The anatomy of a DQG certificate for H₂PAl, (10e, 10o)

The model geometry is Cs, with these bond lengths in Å: Al–P 2.42; each P–H 1.44. Angles: H1–P–H2 93°, H1–P–Al 87°. H is the Coulomb Hamiltonian of 10 electrons in the 10 natural orbitals of a ¹A′ CASSCF/cc-pVDZ solution, with 10 inner orbitals (8 a′, 2 a″) kept full. This finite model is defined by its integrals in double precision, and its lower bounds say nothing about the continuum.

Orbitals (Cs labels; main atomic weights; outer means beyond the valence shells):
1 (a′): σ(Al–P, P–H); P 3s 59%, H 1s 12%
2 (a′): σ(Al–P); P 3p 57%, H 1s 22%
3 (a″): σ(P–H); H 1s 53%, P 3p 45%
4 (a′): on P; P 3p 69%, H 1s 13%
5 (a′): on Al; Al 3s 77%, Al 3p 20%
6 (a″), 7 (a′): Al 3p
8 (a″): σ*(P–H); P 3p 54%, H 1s 43%
9 (a′): σ*(Al–P, P–H); P 3p 35%, H 1s 31%, non-valence 16%
10 (a′): partly outer

The determinant Φ with occupations |2222200000⟩ lies at −583.7981 hartree. E is H's lowest singlet eigenvalue, in millihartree (mEh) from there, and −E will be called the correlation energy. Which spin and symmetry blocks of the D, Q and G conditions carry the lower bound, and which squares hold its slack?

Energy bounds are rounded outwards (lower ones down, upper ones up). The gaps and percentages that follow come from the printed numbers, except the channels' shares in Φ and Ψ, which are rounded to add up to 100%.

⟨H⟩ is linear in the one- and two-electron density matrices (the moments), so its minimum under conditions that every state obeys is a lower bound, here certified in interval arithmetic. The minimizing moments are called the optimum. With annihilators a, occupations n = a†a and their total N, ⟨B†B⟩ ≥ 0 for any linear combination B of monomials aa (D), a†a† (Q) or a†a (G). The moments are spin-invariant, and obey the sum rules ⟨X(N − 10)⟩ = ⟨XS_z⟩ = 0 for X = 1 or a†a. So the 10 electrons form 15 singlet and 30 triplet pairs, as do the 10 holes. The singlet operators are P(p,q) = (a_p↑a_q↓ + a_q↑a_p↓)/√2, P(p,p) = a_p↑a_p↓ and C(p,q) = (a†_p↑a_q↑ + a†_p↓a_q↓)/√2, and the triplets are represented by R(p,q) = a_p↑a_q↑ and M(p,q) = a†_p↑a_q↓. Each condition thus splits into a singlet and a triplet channel, which are matrices with a row for each operator.

Full CI (9,800 ¹A′ functions) gives a state Ψ with the leading weights |2222200000⟩ 0.899, |2222020000⟩ 0.031, |2222002000⟩ 0.027, |2202200200⟩ 0.0044, |2112200110⟩ 0.0034, |2211200110⟩ 0.0034 and occupations 1.995, 1.980, 1.973, 1.968, 1.876, 0.066, 0.062, 0.033, 0.032, 0.017. Ψ proves E ≤ −80.49 and is numerically exact, so a lower bound's gap to that is its own slack. DQG gives E ≥ −96.59 in 2.5 s, a gap of 16.10 mEh, or 20% of the correlation energy.

The multipliers found write H − L = Σ w B†B, with L the bound and w ≥ 0 in mEh, up to the sum rules and the spin average. So in Φ the squares add up to −L = 96.59 mEh. These are the largest, with the leading terms of each normalized B (all such details are uncertified).
block | terms of B that annihilate Φ | its other terms | w | ⟨B†B⟩ in Φ | product
Q singlet A′ | 0.90 P†(5,5) + 0.24 P†(2,5) − 0.22 P†(1,5) + … | 0.17 P†(6,6) + 0.16 P†(7,7) + … | 270 | 0.057 | 15.4
G singlet A′ | 0.56 C(3,8) + 0.43 C(4,10) − 0.30 C(2,9) + … | 0.19 C(3,3) − 0.15 C(5,5) + 0.09 C(8,3) + 0.06 C(10,4) − 0.06 C(9,2) + … | 614 | 0.020 | 12.3
G singlet A′ | 0.41 C(6,6) + 0.38 C(7,7) − 0.28 C(2,9) + … | 0.43 C(5,5) − 0.14 C(4,4) − 0.14 C(3,3) − 0.08 C(2,2) − 0.07 C(1,1) + … | 935 | 0.0091 | 8.51
Q singlet A′ | 0.60 P†(1,1) − 0.46 P†(1,4) + 0.46 P†(4,4) + … | 0.09 P†(8,8) + 0.07 P†(9,9) + 0.06 P†(10,10) + 0.02 P†(7,10) + … | 448 | 0.018 | 8.06
That is 46% of the sum.

In Ψ they add up to the gap, and the bound would be exact if every B annihilated Ψ. These are the largest there.
block | terms of B that annihilate Φ | its other terms | w | ⟨B†B⟩ in Ψ | product
G singlet A′ | 0.41 C(6,6) + 0.38 C(7,7) − 0.28 C(2,9) + … | 0.43 C(5,5) − 0.14 C(4,4) − 0.14 C(3,3) − 0.08 C(2,2) − 0.07 C(1,1) + … | 935 | 0.0012 | 1.12
Q singlet A′ | 0.90 P†(5,5) + 0.24 P†(2,5) − 0.22 P†(1,5) + … | 0.17 P†(6,6) + 0.16 P†(7,7) + … | 270 | 0.0037 | 0.999
G singlet A′ | 0.56 C(3,8) + 0.43 C(4,10) − 0.30 C(2,9) + … | 0.19 C(3,3) − 0.15 C(5,5) + 0.09 C(8,3) + 0.06 C(10,4) − 0.06 C(9,2) + … | 614 | 0.0012 | 0.737
G singlet A′ | 0.44 C(2,10) + 0.37 C(9,10) − 0.35 C(1,9) + … | −0.18 C(5,5) + 0.14 C(1,1) − 0.11 C(3,3) + 0.10 C(4,4) − 0.05 C(9,2) + … | 257 | 0.0027 | 0.694
That is 22% of the sum.

Each channel's share of those two sums, over all its squares before rounding, and the bound without it:
channel | rows | in Φ | in Ψ | E ≥ without it | factor on the gap
D singlet | 55 | 15% | 7% | −101.5 | ×1.30
D triplet | 45 | < 1% | 4% | −96.78 | ×1.01
Q singlet | 55 | 30% | 21% | −105.5 | ×1.55
Q triplet | 45 | < 1% | 3% | −96.97 | ×1.02
G singlet | 100 | 47% | 46% | −685 | ×37.5
G triplet | 100 | 8% | 19% | −111.1 | ×1.90

Without the G singlet, the optimum violates G, for example on orbitals 3 [σ(P–H)], 4 [on P], 5 [on Al], 6, 7 [Al 3p] and 8 [σ*(P–H)]. Take B₁ = a†₄↑a₆↑, B₂ = a†₈↑a₅↑ and B₃ = a†₃↑a₇↑.
rounded mean of | Ψ | optimum
B₁†B₁ = (1−n₄↑)n₆↑ = n₆↑ − n₄↑n₆↑ | 0.001 | 0.206
B₂†B₂ = n₅↑(1−n₈↑) = n₅↑ − n₅↑n₈↑ | 0.923 | 0.174
B₃†B₃ = (1−n₃↑)n₇↑ = n₇↑ − n₃↑n₇↑ | 0.001 | 0.110
B₁†B₂ = a†₆↑a₄↑a†₈↑a₅↑ = a†₆↑a†₈↑a₅↑a₄↑ | −0.004 | −0.155
B₁†B₃ = a†₆↑a₄↑a†₃↑a₇↑ = −a†₃↑a†₆↑a₇↑a₄↑ | 0.000 | −0.097
B₂†B₃ = a†₅↑a₈↑a†₃↑a₇↑ = a†₃↑a†₅↑a₈↑a₇↑ | −0.003 | −0.137
For B = B₁ + B₂ + B₃, the last column gives ⟨B†B⟩ = 0.206 + 0.174 + 0.110 − 2×0.155 − 2×0.097 − 2×0.137 = −0.288, against 0.911 in Ψ.

Without the G triplet, the optimum violates G, for example on orbital 5 [on Al]. For B = a†₅↑a₅↓, B†B = (1−n₅↑)n₅↓ = n₅↓ − n₅↑n₅↓ has the mean 0.001 in Ψ, but −0.023 in that optimum.

Without the Q singlet, the optimum violates Q, for example on orbitals 1 [σ(Al–P, P–H)], 3 [σ(P–H)] and 8 [σ*(P–H)]. Take B₁ = a†₈↑a†₈↓, B₂ = a†₃↑a†₃↓ and B₃ = a†₁↑a†₁↓.
rounded mean of | Ψ | optimum
B₁†B₁ = (1−n₈↑)(1−n₈↓) = 1 − n₈↑ − n₈↓ + n₈↑n₈↓ | 0.977 | 0.974
B₂†B₂ = (1−n₃↑)(1−n₃↓) = 1 − n₃↑ − n₃↓ + n₃↑n₃↓ | 0.007 | 0.006
B₃†B₃ = (1−n₁↑)(1−n₁↓) = 1 − n₁↑ − n₁↓ + n₁↑n₁↓ | 0.001 | 0.002
B₁†B₂ = a₈↓a₈↑a†₃↑a†₃↓ = a†₃↑a†₃↓a₈↓a₈↑ | −0.069 | −0.089
B₁†B₃ = a₈↓a₈↑a†₁↑a†₁↓ = a†₁↑a†₁↓a₈↓a₈↑ | −0.020 | −0.048
B₂†B₃ = a₃↓a₃↑a†₁↑a†₁↓ = a†₁↑a†₁↓a₃↓a₃↑ | 0.002 | −0.004
For B = B₁ + 5B₂ + 5B₃, the last column gives ⟨B†B⟩ = 0.974 + 25×0.006 + 25×0.002 − 10×0.089 − 10×0.048 − 50×0.004 = −0.396, against 0.387 in Ψ.

Without the D singlet, the optimum violates D, for example on orbitals 5 [on Al] and 6, 7 [Al 3p]. Take B₁ = a₅↓a₅↑, B₂ = a₆↓a₆↑ and B₃ = a₇↓a₇↑.
rounded mean of | Ψ | optimum
B₁†B₁ = n₅↑n₅↓ | 0.937 | 0.921
B₂†B₂ = n₆↑n₆↓ | 0.032 | 0.029
B₃†B₃ = n₇↑n₇↓ | 0.028 | 0.026
B₁†B₂ = a†₅↑a†₅↓a₆↓a₆↑ | −0.173 | −0.189
B₁†B₃ = a†₅↑a†₅↓a₇↓a₇↑ | −0.161 | −0.172
B₂†B₃ = a†₆↑a†₆↓a₇↓a₇↑ | 0.030 | −0.026
For B = B₁ + 2B₂ + 2B₃, the last column gives ⟨B†B⟩ = 0.921 + 4×0.029 + 4×0.026 − 4×0.189 − 4×0.172 − 8×0.026 = −0.511, against 0.081 in Ψ.

Dropping a single symmetry block of G gives these lower bounds, and factors on the gap.
symmetry | rows | singlet | triplet
A′ | 58 | −638 (×34.6) | −109.0 (×1.77)
A″ | 42 | −120.4 (×2.48) | −98.80 (×1.14)